A two-dimensional donor in a magnetic field and a parabolic dot: moment bounds

In effective atomic units H = ½(p + A)² + (9/32)r² − 1/r in the continuum plane, with A_φ = r and no spin. Enclose E, the lowest level that goes as e^(imφ) with m = −1.

Bounds are rounded outwards (lower ones down, upper ones up). Gaps and percentages come from the printed numbers.

The radial potential is 0.5/r² − 1/r − 1 + 0.78125r². Without the charge, the lowest radial function is g = r exp(−0.625r²), at 1.5. Write E = 1.5 − b. Then b > 0, and dropping the r² term gives b ≤ 49/18.

The true radial function ψ is positive, so μⱼ = ∫rʲgψ dr are moments of a positive measure. Testing the equation against rʲg gives (b + 1.25j)μⱼ₊₁ = μⱼ + ½j(j + 2)μⱼ₋₁. From μ₀ = 1,
  μ₁ = 1/b
  μ₂ = (μ₁ + (3/2)μ₀)/(b + 1.25) = (4 + 6b)/[b(5 + 4b)]
  μ₃ = (μ₂ + 4μ₁)/(b + 2.5) = (48 + 44b)/[b(5 + 4b)(5 + 2b)]
  μ₄ = (μ₃ + (15/2)μ₂)/(b + 3.75) = (792 + 1316b + 360b²)/[b(5 + 4b)(5 + 2b)(15 + 4b)]
  μ₅ = (μ₄ + 12μ₃)/(b + 5) = (9432 + 11540b + 2472b²)/[b(5 + 4b)(5 + 2b)(15 + 4b)(5 + b)]
  μ₆ = (μ₅ + (35/2)μ₄)/(b + 6.25) = (314928 + 562200b + 228008b² + 25200b³)/[b(5 + 4b)(5 + 2b)(15 + 4b)(5 + b)(25 + 4b)]

So every Hankel determinant of the moments is positive. Each is cleared of positive factors here, and solved within the interval left so far.
  μ₀μ₂ − μ₁²: −5 + 6b² > 0, so b ≥ 0.91287.
  μ₁μ₃ − μ₂²: 40 + 35b − 25b² − 18b³ > 0, so b ≤ 1.3299.
  3×3, from μ₀ to μ₄: 5250 − 7625b − 35500b² − 14100b³ + 24240b⁴ + 19184b⁵ + 3456b⁶ > 0, so b ≥ 1.0471.
  3×3, from μ₁ to μ₅: 762750 + 2287875b + 2015275b² − 494125b³ − 1931520b⁴ − 1233396b⁵ − 318760b⁶ − 29376b⁷ > 0, so b ≤ 1.0779.
  4×4, from μ₀ to μ₆: 25368187500 + 109436062500b + 135337621875b² − 59312425000b³ − 283353020000b⁴ − 223083696000b⁵ + 12728658000b⁶ + 128900243200b⁷ + 93583401600b⁸ + 33891655680b⁹ + 6871425792b¹⁰ + 741974016b¹¹ + 33177600b¹² > 0, so b ≥ 1.0624.

To illustrate, take b a little off the final result. At b = 1.05, μ₁ to μ₆ are 0.952381, 1.06625, 1.37346, 1.95216, 3.04689 and 5.09721, and the matrix from μ₀ has pivots 1.00, 0.159, 0.0104 and −1.1. At b = 1.08, μ₁ to μ₅ are 0.925926, 1.04117, 1.32538, 1.89113 and 2.92693, and the matrix from μ₁ has pivots 0.926, 0.155 and −0.0091. So both are excluded.

Exact root isolation continues this, with abs(b) taken at the last upper bound:
last moment | degree in b | b ≥ | b ≤ | gap/abs(b) | seconds
μ₂ | 2 | 0.9 | 2.8 | 1.8 | <0.001
μ₃ | 3 | 0.91 | 1.33 | 0.39 | <0.001
μ₄ | 6 | 1.04 | 1.33 | 0.27 | 0.003
μ₅ | 7 | 1.047 | 1.078 | 0.029 | 0.003
μ₆ | 12 | 1.062 | 1.078 | 0.015 | 0.005
μ₇ | 14 | 1.0624 | 1.0650 | 0.0024 | 0.006
μ₈ | 20 | 1.0638 | 1.0650 | 0.0011 | 0.01
μ₉ | 22 | 1.06386 | 1.06407 | 2.0e-4 | 0.01
μ₁₀ | 30 | 1.063985 | 1.064067 | 7.7e-5 | 0.04
μ₁₁ | 33 | 1.063985 | 1.064002 | 1.6e-5 | 0.05
μ₁₂ | 42 | 1.0639955 | 1.0640018 | 5.9e-6 | 0.1
μ₁₃ | 45 | 1.0639955 | 1.0639969 | 1.3e-6 | 0.1
μ₁₄ | 56 | 1.06399638 | 1.06399686 | 4.5e-7 | 0.3
So 0.43600314 ≤ E ≤ 0.43600362. First-order theory gives b ≈ √1.25·Γ(3/2)/Γ(2) ≈ 0.9908, which understates the binding by 6.9%.